A one-dimensional cluster A₃BC with contact forces

The real line holds three bosons A of mass 1, one particle B of mass 1 and one particle C of mass 2. H = Σpᵢ²/2mᵢ + Σgᵢⱼδ(xᵢ − xⱼ) over ten pairs (ħ = 1), where g(AA) = −2, g(AB) = −2, g(AC) = −3 and g(BC) = 0. Is A₃BC stable, and where is the bottom E of its spectrum?

Decimal bounds, including those on the margin of stability, are rounded outwards (lower ones down, upper ones up). Percentages come from the printed bounds.

A pair of reduced mass μ has the cusp exp(−κ|x|), with κ = −μg: κ(AA) = 2 × 1/2 = 1, κ(AB) = 2 × 1/2 = 1, κ(AC) = 3 × 2/3 = 2 and κ(BC) = 0 × 2/3 = 0. So A₂ is bound at −½ × 1 × 2 = −1, AB is bound at −½ × 1 × 2 = −1 and AC is bound at −½ × 2 × 3 = −3.

Hall–Post: the internal kinetic energy is the sum of the pairs' relative ones with weights (mᵢ + mⱼ)/6, and each weight divides that pair's energy. That gives E ≥ −3 × 1/(1/3) − 3 × 1/(1/3) − 3 × 3/(1/2) = −36.

Barta: E is at least the least Hψ/ψ of any positive ψ. The product ψ of the ten cusps cancels every δ, and decays in each gap at the rate a = Σκ of the pairs spanning it. With vᵢ = −∂ᵢ ln ψ/mᵢ, the ten orderings up to reflection have
ordering | a | v | Hψ/ψ = −Σ½mv² | probability
AAABC | 5, 8, 9, 6 | −5, −3, −1, 3, 3 | −31 | 35/724
AAACB | 5, 8, 9, 3 | −5, −3, −1, 3, 3 | −31 | 35/362
AABAC | 5, 8, 7, 6 | −5, −3, 1, 1, 3 | −27 | 45/724
AABCA | 5, 8, 7, 5 | −5, −3, 1, 1, 5 | −31 | 27/362
AACAB | 5, 8, 6, 3 | −5, −3, 1, 3, 3 | −27 | 105/724
AACBA | 5, 8, 6, 5 | −5, −3, 1, 1, 5 | −31 | 63/724
ABAAC | 5, 6, 7, 6 | −5, −1, −1, 1, 3 | −23 | 15/181
ABACA | 5, 6, 7, 5 | −5, −1, −1, 1, 5 | −27 | 18/181
ACAAB | 5, 7, 6, 3 | −5, −1, 1, 3, 3 | −23 | 30/181
BAAAC | 3, 6, 7, 6 | −3, −3, −1, 1, 3 | −19 | 25/181
The least value, in AAABC, AAACB, AABCA and AACBA, proves E ≥ −31. The probabilities go as 1/Πa, and averaging gives E ≤ −4729/181 ≤ −26.1270.

The v need not be a gradient. Squaring ∂ᵢ + mᵢvᵢ proves E ≥ −max Σ½mv² whenever the separation speeds of two neighbours, before and after their exchange, add up to at least −2g: 4 for AA, 4 for AB, 6 for AC and 0 for BC. The optimum rounds to this, with v reversed and negated in mirror images.
ordering | v | Σ½mv²
AAABC | −4.74, −2.74, −0.74, 2.78, 2.72 | 26.524
AAACB | −4.74, −2.74, −0.74, 2.72, 2.78 | 26.524
AABAC | −4.85, −2.85, 0.4, 0.88, 3.2 | 26.5297
AABCA | −4.69, −2.69, 0.92, 0.93, 4.61 | 26.53025
AACAB | −4.82, −2.82, 0.55, 3.09, 3.42 | 26.51715
AACBA | −4.7, −2.7, 0.93, 0.92, 4.59 | 26.51215
ABAAC | −4.93, −1.81, −1.06, 0.94, 3.43 | 26.559
ABACA | −4.83, −1.47, −1.08, 1.29, 4.8 | 26.5122
ACAAB | −4.86, −1.54, 1.09, 3.09, 3.73 | 26.50595
BAAAC | −3.96, −3.08, −1.08, 0.92, 3.6 | 26.5504
In AACAB, for instance, AA has 2 × 2 = 4, AC has 3.37 + 2.63 = 6 with ACAAB, CA has 2.54 + 3.46 = 6 with AAACB and AB has 0.33 + 3.67 = 4 with AACBA. Hence E ≥ −26.559.

For an upper bound, let the rate in a gap depend freely on the two groups that it separates: a = 4.8 for A–A₂BC, 3.4 for B–A₃C, 6.4 for C–A₃B, 7.8 for A₂–ABC, 6.3 for AB–A₂C, 7.4 for AC–A₂B and 8.7 for BC–A₃.
ordering | probability, rounded to sum to 1 | v | Σ½mv² | contacts Σga
AAABC | 0.0548 | −4.8, −3, −0.9, 2.3, 3.2 | 29.31 | −9.6 − 15.6 − 17.4 = −42.6
AAACB | 0.1031 | −4.8, −3, −0.9, 2.65, 3.4 | 29.23 | −9.6 − 15.6 − 26.1 = −51.3
AABAC | 0.0644 | −4.8, −3, 0.4, 1, 3.2 | 26.84 | −9.6 − 15.6 − 14.8 − 19.2 = −59.2
AABCA | 0.0859 | −4.8, −3, 0.4, 1.3, 4.8 | 29.31 | −9.6 − 15.6 − 14.4 = −39.6
AACAB | 0.1424 | −4.8, −3, 0.75, 2.9, 3.4 | 26.57 | −9.6 − 23.4 − 18.9 − 6.8 = −58.7
AACBA | 0.1008 | −4.8, −3, 0.75, 1.5, 4.8 | 29.23 | −9.6 − 23.4 − 9.6 = −42.6
ABAAC | 0.0797 | −4.8, −1.5, −1.1, 1, 3.2 | 23.99 | −9.6 − 12.6 − 14.8 − 19.2 = −56.2
ABACA | 0.1063 | −4.8, −1.5, −1.1, 1.3, 4.8 | 26.46 | −9.6 − 12.6 − 22.2 − 14.4 = −58.8
ACAAB | 0.1501 | −4.8, −1.3, 1.1, 2.9, 3.4 | 23.80 | −14.4 − 22.2 − 12.6 − 6.8 = −56
BAAAC | 0.1125 | −3.4, −2.9, −1.1, 1, 3.2 | 21.33 | −6.8 − 12.6 − 14.8 − 19.2 = −53.4
The unrounded entries give E ≤ −26.3419, and sums of 3, 8 and 24 such functions, with identical particles told apart and then symmetrized, give −26.3725, −26.4138 and −26.4216 (2.9 s).

Against E ≤ −26.4216, relative gaps are 36% for Hall–Post, 17% for Barta and 0.39% for the unrounded v, whose bound is −26.5240 (30 ms). Uncertified, the optimum's multipliers (and the trial state) give probability 0.139 (0.147) to ACAAB, 0.145 (0.146) to AACAB and 0.115 (0.109) to AAACB, the trial state's three likeliest orderings, while ⟨δ⟩ is 2.34 (2.33) for AA, 2.04 (2.02) for AB, 2.97 (2.96) for AC and 1.83 (1.90) for BC.

The same bound on the fragments gives thresholds of −19 for B + A₃C, at least −12.8738 for A + A₂BC, −10 for AB + A₂C, −10 for C + A₃B, −7 for AC + A₂B, at least −5.3159 for A₂ + ABC and −4 for BC + A₃. So A₃BC is stable, by at least 7.4216 and at most 7.5240, against B + A₃C.